H₄³⁺ as a rhombus, lowest π state: a lower bound from the local energy of a combination of Slater functions

An electron moves around these fixed nuclei, with positions (x, y, z) in bohr:
  1: charge 1 at (5.22, 0, 0)
  2: charge 1 at (−5.22, 0, 0)
  3: charge 1 at (0, 3, 0)
  4: charge 1 at (0, −3, 0)
E is the lowest level that is odd in z. In atomic units, without the constant repulsion between the nuclei, H = −∇²/2 + V, where V is the sum over the nuclei of −(charge)/(distance from the nucleus). The lowest such state is χ = z times a positive function, as it has no nodes beyond those that its symmetry forces. Since ∇²χ = 0, ∇²(χf) = χΔf, where Δf = ∇²f + 2∇χ·∇f/χ.
A variational calculation with many Gaussians gives E ≈ −0.6295 (computed). The task is to prove a lower bound without a basis set.

Terms that are alike share a coefficient, and are written as sums:
  Σ is over all the nuclei
  Σ_A is over nuclei 1 and 2
  Σ_B is over nuclei 3 and 4
  Σ_K is over the pairs (1, 3), (1, 4), (2, 3) and (2, 4), 6.0 apart
  Σ_L is over the pair (3, 4), 6.0 apart
  Σ_T is over the triples (1, 3, 4) and (2, 3, 4)
Inside a sum, a, b and d are the electron's distances from the first, second and third nucleus. So |∇a| = 1 and Δa = 4/a, and c = ∇a·∇b is the cosine of the angle between the directions to the two nuclei. Also r² = x² + y² + z².

For a positive function P, which may have cusps but no kink across a surface, the local energy of φ = χP is
  W = Hφ/φ = V − ΔP/(2P).
For any state ψ of this symmetry, integration by parts gives ⟨ψ|H − W|ψ⟩ = ∫|∇ψ − ψ∇φ/φ|²/2 ≥ 0, so E ≥ inf W (Barta's inequality). If P is a linear combination of fixed functions, W ≥ a given bound is one linear constraint on the coefficients for each point, so the best bound comes from linear programs, and needs no integrals. Only a few constraints are active. Adding a multiple of f to P changes W at the rate ((V − W)f − Δf/2)/P. The sum of these rates, weighted by the active constraints' Lagrange multipliers, is the rate at which the best bound starts to change, so it gives the coefficient's sign. The exception is an f that outgrows P far away, as a negative coefficient would then make P negative. Limits are for ε → 0⁺. Where W diverges, the constraint is that its leading coefficient is not negative, and the rates are those of that coefficient. The rates use the printed coefficients. Multipliers and optimized values are only computed. The multipliers add up to 1, apart from those where W diverges, and negligible ones are left out. “Proved” means that P > 0 and W ≥ the bound were verified for all configurations by interval arithmetic on boxes, with 1/r as a coordinate far away, and with each pole bounded through its coefficient. Proved bounds are rounded down, and the gaps and their percentages come from the bounds and E as printed.

Far away, W tends to −k²/2 if P falls off as exp(−kr), so the bound can only approach E if k ≤ √(−2E) ≈ 1.12. Start with equal orbitals on all the nuclei, P = Σ(exp(−0.98a)). At a nucleus, W has a pole with coefficient 1.96/P minus the charge. For one nucleus of each kind:
  nucleus 1: P ≈ 1.006, coefficient 0.948
  nucleus 3: P ≈ 1.008, coefficient 0.944
No pole is negative, and E ≥ −0.93 is proved, which leaves a gap of 0.30 to the computed E. W is lowest at (1.5, 0, 0), 3.4 from nuclei 3 and 4, which is constraint (1).

Each new term comes from a scan of simple ones, with exponents and constants sized from the variational calculation. Every candidate in turn is added, with all the coefficients roughly optimized, and is set aside if that fails or makes them very large. One of the rest is picked by how close its bound comes to the computed E, with a penalty for a long formula. The other candidates shown are sampled afterwards, favouring those that gain, but leaving out any that beat it or nearly tie. Pairs of the candidates shown are tried too, though some may be skipped. A pair is kept only if it looks clearly better than those tried that include the term picked and have no tiny coefficient. The search also tries dropping a term that it added earlier. These tries are reported only when they are adopted.

Round 1. About 70 candidates are tried for a term βf, including these:
  f = Σ_T(exp(−0.33a − 0.33b − 0.33d)).
  f = Σ_K(b² exp(−0.98a)), Δf = Σ_K((10 − 3.92b²/a + 0.9604b² − 3.92bc) exp(−0.98a)). It outgrows P far away, so β ≥ 0.
  f = r² exp(−0.98√(10 + r²)), Δf = (10 + 0.9604r⁴/(10 + r²) + 0.98r⁴/((10 + r²)√(10 + r²)) − 8.82r²/√(10 + r²)) exp(−0.98√(10 + r²)). It outgrows P far away, so β ≥ 0.
  f = Σ_L(exp(−0.49a − 0.49b)/(a + b)), Δf = Σ_L((−1.96/(a(a + b)) − 1.96/(b(a + b)) + 0.4802(1 + c)/(a + b) − 4/(a(a + b)²) − 4/(b(a + b)²) + 1.96(1 + c)/(a + b)² + 4(1 + c)/(a + b)³) exp(−0.49a − 0.49b)).
With all the coefficients optimized again:
  f | rate at (1) | best β | bound
  Σ_T(exp(−0.33a − 0.33b − 0.33d)) | 0.18 | 14 | −0.675
  Σ_K(b² exp(−0.98a)) | −4.4 | no gain (meaning under about 1% of what is left to gain)
  r² exp(−0.98√(10 + r²)) | −0.83 | no gain
  Σ_L(exp(−0.49a − 0.49b)/(a + b)) | 0.027 | 38 | −0.800
Keep Σ_T(exp(−0.33a − 0.33b − 0.33d)), so that P = Σ(exp(−0.98a)) + β Σ_T(exp(−0.33a − 0.33b − 0.33d)).
With β = 13, E ≥ −0.676 is proved, which leaves a gap of 0.047.
At the optimum, the active constraint is:
  (1) (0, 2.9, 3.7), 3.7 from nucleus 3: multiplier 1

Round 2. About 60 candidates are tried for a term γf, including these:
  f = Σ_K((a − b)² exp(−0.49a − 0.49b)), Δf = Σ_K((8(a − b)/a − 1.96(a − b)²/a − 8(a − b)/b − 1.96(a − b)²/b + 4(1 − c) + 0.4802(1 + c)(a − b)²) exp(−0.49a − 0.49b)).
  f = Σ_A(exp(−0.98a)/(10 + a)), Δf = Σ_A((−3.92/(a(10 + a)) + 0.9604/(10 + a) − 4/(a(10 + a)²) + 1.96/(10 + a)² + 2/(10 + a)³) exp(−0.98a)).
  f = Σ_B(a exp(−0.98a)), Δf = Σ_B((4/a − 5.88 + 0.9604a) exp(−0.98a)). It outgrows P far away, so γ ≥ 0.
  f = Σ_L(exp(−0.196a − 0.784b) + exp(−0.784a − 0.196b)), Δf = Σ_L((−0.784/a − 3.136/b + 0.038416(17 + 8c)) exp(−0.196a − 0.784b) + (−3.136/a − 0.784/b + 0.038416(17 + 8c)) exp(−0.784a − 0.196b)).
  f = Σ_K((a + b)² exp(−0.49a − 0.49b)), Δf = Σ_K((8(a + b)/a − 1.96(a + b)²/a + 8(a + b)/b − 1.96(a + b)²/b + 4(1 + c) − 3.92(1 + c)(a + b) + 0.4802(1 + c)(a + b)²) exp(−0.49a − 0.49b)). It outgrows P far away, so γ ≥ 0.
With all the coefficients optimized again:
  f | rate at (1) | best γ | bound
  Σ_K((a − b)² exp(−0.49a − 0.49b)) | 0.076 | 0.031 | −0.673
  Σ_A(exp(−0.98a)/(10 + a)) | −0.00031 | −7.5 | −0.673
  Σ_B(a exp(−0.98a)) | 0.13 | 0.32 | −0.658
  Σ_L(exp(−0.196a − 0.784b) + exp(−0.784a − 0.196b)) | 0.0050 | 3.3 | −0.669
  Σ_K((a + b)² exp(−0.49a − 0.49b)) | 1.3 | 0.017 | −0.667
Keep Σ_B(a exp(−0.98a)), so that P = Σ(exp(−0.98a)) + β Σ_T(exp(−0.33a − 0.33b − 0.33d)) + γ Σ_B(a exp(−0.98a)).
With γ = 0.3 and β = 25, E ≥ −0.659 is proved, which leaves a gap of 0.030.
At the optimum, the active constraints are:
  (1) (0, 1.8, 4), 4.2 from nucleus 3: multiplier 1
  (2) (ε, 3, 0), on nucleus 3: the coefficient of 1/ε in W, multiplier 0.017

Round 3. So far k = 0.98. Try other values in P = Σ(exp(−ka)) + β Σ_T(exp(−ka/3 − kb/3 − kd/3)) + γ Σ_B(a exp(−ka)), with k/3 rounded up to two digits, optimizing the coefficients for each:
  k = 0.8: −0.6851
  k = 0.89: −0.6553
  k = 0.97: −0.6573
  k = 0.98: −0.6578
  k = 1: −0.6670
  k = 1.1: −0.7165
Keep k = 0.89, so that P = Σ(exp(−0.89a)) + β Σ_T(exp(−0.3a − 0.3b − 0.3d)) + γ Σ_B(a exp(−0.89a)).
With γ = 0.2 and β = 13, E ≥ −0.656 is proved, which leaves a gap of 0.027.
At the optimum, the active constraint is:
  (1) (0, 1.7, 1.7), 2.1 from nucleus 3: multiplier 1

Round 4. About 60 candidates are tried for a term δf, including these:
  f = Σ_L(exp(−0.712a − 0.178b) + exp(−0.178a − 0.712b)), Δf = Σ_L((−2.848/a − 0.712/b + 0.031684(17 + 8c)) exp(−0.712a − 0.178b) + (−0.712/a − 2.848/b + 0.031684(17 + 8c)) exp(−0.178a − 0.712b)).
  f = Σ_L((a + b) exp(−0.445a − 0.445b)), Δf = Σ_L((4/a − 1.78(a + b)/a + 4/b − 1.78(a + b)/b − 1.78(1 + c) + 0.39605(1 + c)(a + b)) exp(−0.445a − 0.445b)).
  f = Σ_A(a² exp(−1.5a)), Δf = Σ_A((10 − 12a + 2.25a²) exp(−1.5a)).
  f = Σ_K(b² exp(−0.89a)), Δf = Σ_K((10 − 3.56b²/a + 0.7921b² − 3.56bc) exp(−0.89a)). It outgrows P far away, so δ ≥ 0.
  f = Σ_A(a² exp(−3a)), Δf = Σ_A((10 − 24a + 9a²) exp(−3a)).
  f = Σ_A(exp(−0.89a)), Δf = Σ_A((0.7921 − 3.56/a) exp(−0.89a)).
With all the coefficients optimized again:
  f | rate at (1) | best δ | bound
  Σ_L(exp(−0.712a − 0.178b) + exp(−0.178a − 0.712b)) | 0.013 | 2.5 | −0.6449
  Σ_L((a + b) exp(−0.445a − 0.445b)) | −0.0016 | no gain
  Σ_A(a² exp(−1.5a)) | −0.0089 | −0.22 | −0.6533
  Σ_K(b² exp(−0.89a)) | −0.30 | no gain
  Σ_A(a² exp(−3a)) | −0.0000079 | no gain
  Σ_A(exp(−0.89a)) | −0.0068 | −0.65 | −0.6509
Keep Σ_L(exp(−0.712a − 0.178b) + exp(−0.178a − 0.712b)), so that P = Σ(exp(−0.89a)) + β Σ_T(exp(−0.3a − 0.3b − 0.3d)) + γ Σ_B(a exp(−0.89a)) + δ Σ_L(exp(−0.712a − 0.178b) + exp(−0.178a − 0.712b)).
With δ = 2, γ = 0.27 and β = 22, E ≥ −0.6453 is proved, which leaves a gap of 0.016.
At the optimum, the active constraints are:
  (1) (0, 2.3, 2.3), 2.4 from nucleus 3: multiplier 0.53
  (2) (4, 2.5, 0), 2.8 from nucleus 1: multiplier 0.47

Round 5. About 60 candidates are tried for a term ηf, including these:
  f = y² exp(−1.5√(10 + r²)), Δf = (2 + 2.25r²y²/(10 + r²) + 1.5r²y²/((10 + r²)√(10 + r²)) − 13.5y²/√(10 + r²)) exp(−1.5√(10 + r²)).
  f = y² exp(−1.5√(30 + r²)), Δf = (2 + 2.25r²y²/(30 + r²) + 1.5r²y²/((30 + r²)√(30 + r²)) − 13.5y²/√(30 + r²)) exp(−1.5√(30 + r²)).
  f = Σ_K((a + b)² exp(−0.445a − 0.445b)), Δf = Σ_K((8(a + b)/a − 1.78(a + b)²/a + 8(a + b)/b − 1.78(a + b)²/b + 4(1 + c) − 3.56(1 + c)(a + b) + 0.39605(1 + c)(a + b)²) exp(−0.445a − 0.445b)). It outgrows P far away, so η ≥ 0.
  f = Σ_L((a + b)² exp(−0.445a − 0.445b)), Δf = Σ_L((8(a + b)/a − 1.78(a + b)²/a + 8(a + b)/b − 1.78(a + b)²/b + 4(1 + c) − 3.56(1 + c)(a + b) + 0.39605(1 + c)(a + b)²) exp(−0.445a − 0.445b)). It outgrows P far away, so η ≥ 0.
  f = Σ_K(exp(−0.89a − 0.445b)), Δf = Σ_K((−3.56/a − 1.78/b + 0.198025(5 + 4c)) exp(−0.89a − 0.445b)).
With all the coefficients optimized again:
  f | rates at (1), (2) | weighted sum | best η | bound
  y² exp(−1.5√(10 + r²)) | 0.0022, −0.00011 | 0.0011 | 2.5 | −0.6428
  y² exp(−1.5√(30 + r²)) | 0.00011, 0.0000073 | 0.000062 | 51 | −0.6425
  Σ_K((a + b)² exp(−0.445a − 0.445b)) | −0.42, −0.31 | −0.37 | no gain
  Σ_L((a + b)² exp(−0.445a − 0.445b)) | −0.082, −0.13 | −0.10 | no gain
  Σ_K(exp(−0.89a − 0.445b)) | −0.00095, 0.0076 | 0.0031 | 3.2 | −0.6409
Keep Σ_K(exp(−0.89a − 0.445b)), so that P = Σ(exp(−0.89a)) + β Σ_T(exp(−0.3a − 0.3b − 0.3d)) + γ Σ_B(a exp(−0.89a)) + δ Σ_L(exp(−0.712a − 0.178b) + exp(−0.178a − 0.712b)) + η Σ_K(exp(−0.89a − 0.445b)).
With η = 3, δ = 6, γ = 0.38 and β = 36, E ≥ −0.6411 is proved, which leaves a gap of 0.012.

Round 6. About 60 candidates are tried for a term ζf, including these:
  f = exp(−0.89√(30 + r²)), Δf = (0.7921r²/(30 + r²) + 0.89r²/((30 + r²)√(30 + r²)) − 4.45/√(30 + r²)) exp(−0.89√(30 + r²)).
  f = x² exp(−1.5√(10 + r²)), Δf = (2 + 2.25r²x²/(10 + r²) + 1.5r²x²/((10 + r²)√(10 + r²)) − 13.5x²/√(10 + r²)) exp(−1.5√(10 + r²)).
  f = Σ_K(exp(−0.712a − 0.178b)), Δf = Σ_K((−2.848/a − 0.712/b + 0.031684(17 + 8c)) exp(−0.712a − 0.178b)).
  f = Σ_L(exp(−0.89a − 0.445b) + exp(−0.445a − 0.89b)), Δf = Σ_L((−3.56/a − 1.78/b + 0.198025(5 + 4c)) exp(−0.89a − 0.445b) + (−1.78/a − 3.56/b + 0.198025(5 + 4c)) exp(−0.445a − 0.89b)).
  f = Σ_B(a² exp(−3a)), Δf = Σ_B((10 − 24a + 9a²) exp(−3a)).
With all the coefficients optimized again:
  f | best ζ | bound
  exp(−0.89√(30 + r²)) | no gain
  x² exp(−1.5√(10 + r²)) | −2.4 | −0.6396
  Σ_K(exp(−0.712a − 0.178b)) | 0.81 | −0.6401
  Σ_L(exp(−0.89a − 0.445b) + exp(−0.445a − 0.89b)) | −8.9 | −0.6400
  Σ_B(a² exp(−3a)) | −0.79 | −0.6406
Keep x² exp(−1.5√(10 + r²)), so that P = Σ(exp(−0.89a)) + β Σ_T(exp(−0.3a − 0.3b − 0.3d)) + γ Σ_B(a exp(−0.89a)) + δ Σ_L(exp(−0.712a − 0.178b) + exp(−0.178a − 0.712b)) + η Σ_K(exp(−0.89a − 0.445b)) + ζx² exp(−1.5√(10 + r²)).
With ζ = −2, η = 4, δ = 6, γ = 0.4 and β = 34, E ≥ −0.6399 is proved, which leaves a gap of 0.010.

Round 7. About 60 candidates are tried for a term κf, including these:
  f = Σ_K(exp(−0.712a − 0.178b)).
  f = Σ_L((a² − b²) exp(−3a) + (b² − a²) exp(−3b)), Δf = Σ_L((−24a + 12b²/a + 9a² − 9b² + 12bc) exp(−3a) + (12a²/b − 24b − 9a² + 12ac + 9b²) exp(−3b)).
  f = Σ_L(exp(−0.75a − 0.75b)), Δf = Σ_L((−3/a − 3/b + 1.125 + 1.125c) exp(−0.75a − 0.75b)).
  f = Σ_L((a + b)² exp(−0.445a − 0.445b)). It outgrows P far away, so κ ≥ 0.
  f = Σ_K(b² exp(−0.89a)). It outgrows P far away, so κ ≥ 0.
With all the coefficients optimized again:
  f | best κ | bound
  Σ_K(exp(−0.712a − 0.178b)) | 0.45 | −0.6394
  Σ_L((a² − b²) exp(−3a) + (b² − a²) exp(−3b)) | −0.0058 | −0.6394
  Σ_L(exp(−0.75a − 0.75b)) | −23 | −0.6376
  Σ_L((a + b)² exp(−0.445a − 0.445b)) | no gain
  Σ_K(b² exp(−0.89a)) | no gain
Keep Σ_L(exp(−0.75a − 0.75b)), so that P = Σ(exp(−0.89a)) + β Σ_T(exp(−0.3a − 0.3b − 0.3d)) + γ Σ_B(a exp(−0.89a)) + δ Σ_L(exp(−0.712a − 0.178b) + exp(−0.178a − 0.712b)) + η Σ_K(exp(−0.89a − 0.445b)) + ζx² exp(−1.5√(10 + r²)) + κ Σ_L(exp(−0.75a − 0.75b)).
With κ = −23, ζ = −5, η = 4, δ = 7, γ = 0.27 and β = 38, E ≥ −0.6378 is proved, which leaves a gap of 0.0083.

In all, P = Σ(exp(−0.89a)) + 38 Σ_T(exp(−0.3a − 0.3b − 0.3d)) + 0.27 Σ_B(a exp(−0.89a)) + 7 Σ_L(exp(−0.712a − 0.178b) + exp(−0.178a − 0.712b)) + 4 Σ_K(exp(−0.89a − 0.445b)) − 5x² exp(−1.5√(10 + r²)) − 23 Σ_L(exp(−0.75a − 0.75b))
gives E ≥ −0.6378. The gap is 1.3% of the binding energy, −E.